The saturation field of the spin-(½, ½, 2) Heisenberg diamond chain with bonds between its nodes

Each cell n ∈ ℤ has spins aₙ, bₙ and cₙ of lengths ½, ½ and 2 (ħ = 1), and

H = H₀ − h Sᶻ_total, with H₀ = Σₙ [aₙ·bₙ + aₙ·cₙ + bₙ·aₙ₊₁ + cₙ·aₙ₊₁ − 0.5 bₙ·cₙ + 0.5 aₙ·aₙ₊₁].

Bracket h_sat, the least h at which the polarized state is a ground state.

Upper bounds are rounded up, after adding a tiny safety margin.

The polarized state has ⟨H₀⟩ = 2 × 1/4 + 2 × 1 − 0.5 × 1 + 0.5 × 1/4 = 2.125 per cell. A magnon (one spin lowered by a step) of momentum k costs an eigenvalue of h + T, where the Hermitian matrix T has

T_aa = −5.5 + 0.5 cos k, T_bb = 0, T_cc = −0.75, T_ab = 0.5 (1 + e^(−ik)), T_ac = 1 + e^(−ik), T_bc = −0.5.

With u = cos k, det(h + T) = (h − 6)(h + 0.25)(h + 0.5u − 0.5). The largest root in h is the same at every k (a flat band). Below it a magnon lowers the energy, so h_sat ≥ h₁ = 6.

For each spin let ν = s − Sᶻ and β = S⁺/√(2s). Then, summing the quadratic form over sites, H = const + β†(h + T)β + V, with

V = Σₙ [ν(aₙ)ν(bₙ) + ν(aₙ)ν(cₙ) + ν(bₙ)ν(aₙ₊₁) + ν(cₙ)ν(aₙ₊₁) − 0.5 ν(bₙ)ν(cₙ) + 0.5 ν(aₙ)ν(aₙ₊₁) + (h − 0.75) ν(cₙ)(ν(cₙ) − 1)/4].

At h = 6, with |A|² = A†A, β†(h + T)β = Σₙ [(1/96) |2a⁺ₙ + 24b⁺ₙ − c⁺ₙ + 2a⁺ₙ₊₁|² + (5/96) |2a⁺ₙ + 5c⁺ₙ + 2a⁺ₙ₊₁|²]. Magnons attract through ν(bₙ)ν(cₙ), so h₁ might not suffice.

From above, H is the sum of the translates of

K = a₁·b₁ + a₁·c₁ + b₁·a₂ + c₁·a₂ − (1/2) b₁·c₁ + (1/2) a₁·a₂ − h[(1/2) (aᶻ₁ + aᶻ₂) + bᶻ₁ + cᶻ₁],

whose polarized state lies below all its states with 1, 2, 3 and 4 magnons beyond h ≈ 6.00000, 5.475, 2.632 and 1.714 respectively (no larger number needs more than the highest of these), so h_sat ≤ 6.00001.

So 6 ≤ h_sat ≤ 6.00001, which is within 0.00001 of h₁.

With coupling g on aₙ·aₙ₊₁, the cluster c₁…b₃ confirms each h₁ as h_sat to 0.00001:

g | h₁ | reached at
0.25 | 6 | k = 0
0.75 | 6.5 | k = π
1 | 7 | k = π
1.5 | 8 | k = π
2 | 9 | k = π